Freezing one spin at a time: a lower bound for a seven-site cluster with 10 bonds in the attractive Hubbard model

The seven sites have one orbital each, and the 10 bonds are 1–2–3–4, 1–4, 1–5, 1–6, 1–7, 2–6, 2–7 and 3–5. The Hamiltonian is H = −t Σ hᵢⱼ + U Σ nᵢ↑nᵢ↓, where hᵢⱼ = Σσ (c†ᵢσ cⱼσ + h.c.) hops along a bond. Here t = 1 and U = −2, so energies are in units of t.

We bound E₀, the lowest energy of this finite lattice model with six electrons, from below using only 7×7 matrices.

Bounds are rounded outwards (lower ones down, upper ones up), unless marked “about”. Gaps and percentages come from the printed numbers.

The one-electron levels are −3.139, −1.050, 0 (three times), 1.725 and 2.464, so six free electrons leave an open shell, with two in the three orbitals at 0. Minimizing the one-body part and the interaction separately gives about −14.38. From above, the best determinant found gives −11.774 and a Lanczos vector of spin 0 over 1225 determinants gives E₀ ≤ −12.098, a correlation energy of 0.324.

Every multiplet has a state with three electrons of each spin. Write H = H↑ + H↓, where H↑ has the up spins' one-body terms and half of the interaction. The down electrons don't move in H↑ (a Falicov–Kimball model), so its minimum is found by freezing them on three sites, lowering those by 1, and filling the lowest three levels. H↓ has the same minimum. There are 35 patterns, in 18 symmetry classes, and all were bounded in interval arithmetic in <0.01 s. These are the lowest eight and the highest two. A bond is cut if just one of its ends holds a frozen electron.

frozen on | equivalent patterns | bonds cut | moving electrons there | energy ≥
{3, 6, 7} | 1 | 7 | 2.19 | −6.2388
{1, 2, 3} | 1 | 8 | 2.14 | −6.1991
{2, 4, 5} | 1 | 8 | 2.20 | −6.1991
{1, 3, 4} | 2 | 6 | 2.13 | −6.1449
{1, 4, 5} | 1 | 5 | 2.08 | −6.1379
{3, 4, 5} | 1 | 3 | 1.96 | −6.1379
{2, 3, 4} | 2 | 5 | 2.08 | −6.1212
{4, 5, 6} | 2 | 6 | 2.10 | −6.1131
{1, 2, 6} | 2 | 5 | 1.83 | −5.7996
{1, 4, 6} | 4 | 5 | 1.89 | −5.7983

With {3, 6, 7} frozen, the filled levels are −3.513, −1.726 and −1, and the next is −0.241. Before rounding, the filled levels add up to the table's first energy, so E₀ ≥ 2×(−6.2388) = −12.4776. That closes 83% of the distance from −14.38 to the upper bound and leaves 117% of the correlation energy.

Nothing yet makes the frozen and the moving electrons share one density, as the two spins do at Sᶻ = 0 in any multiplet. Adding Σ wᵢ(nᵢ↑ − nᵢ↓) to H↑ and subtracting it from H↓ leaves H unchanged, and keeps the halves mirror images. A moving electron now pays wᵢ and a frozen one −wᵢ. The table gives mean densities per spin and site for the pattern above, each rounded on its own, and tuned values of w, with w₁ = 0.

equivalent sites | frozen | moving | trial state | w
1 | 0 | 0.26 | 0.38 | 0
2 | 0 | 0.23 | 0.39 | −0.07
3 | 1 | 0.62 | 0.51 | −0.24
4, 5 | 0 | 0.16 | 0.60 | −0.12
6, 7 | 1 | 0.79 | 0.25 | −0.03

lowest patterns now | bonds cut | filled levels' sum ≥ | Σw over the pattern | energy ≥
{1, 2, 3} | 8 | −6.5040 | −0.31 | −6.1940
{2, 4, 5} | 8 | −6.5033 | −0.31 | −6.1933
{1, 4, 5} | 5 | −6.4326 | −0.24 | −6.1926
{1, 6, 7} | 5 | −6.2524 | −0.06 | −6.1924
{3, 6, 7} | 7 | −6.4913 | −0.3 | −6.1913
{4, 5, 6} | 6 | −6.4082 | −0.27 | −6.1382

So E₀ ≥ 2×(−6.1940) = −12.3880, and the gap shrinks by 24%, to 90% of the correlation energy. For other U and electron numbers N the same steps give:

U | N | a lowest pattern at w = 0 | bonds cut | E₀ ≥ | with tuned w | E₀ ≤ (determinant)
−4 | 6 | {3, 6, 7} | 7 | −17.091 | −16.955 | −15.829
0.5 | 6 | {4, 6, 7} | 6 | −8.041 | −7.986 | −7.842
2 | 6 | {4, 6, 7} | 6 | −7.255 | −7.041 | −6.407
4 | 6 | {4, 6, 7} | 6 | −6.557 | −6.203 | −5.114
8 | 6 | {4, 6, 7} | 6 | −5.756 | −5.280 | −3.728
16 | 6 | {4, 6, 7} | 6 | −5.054 | −4.547 | −3.031
−2 | 2 | {1} | 5 | −6.968 | −6.761 | −6.667
−2 | 4 | {1, 3} | 8 | −10.271 | −10.062 | −9.675
−2 | 8 | {4, 5, 6, 7} | 8 | −14.606 | −14.383 | −13.842
−2 | 10 | {3, 4, 5, 6, 7} | 7 | −16.343 | −16.002 | −15.702
−2 | 12 | {2, 3, 4, 5, 6, 7} | 5 | −15.715 | −15.525 | −15.365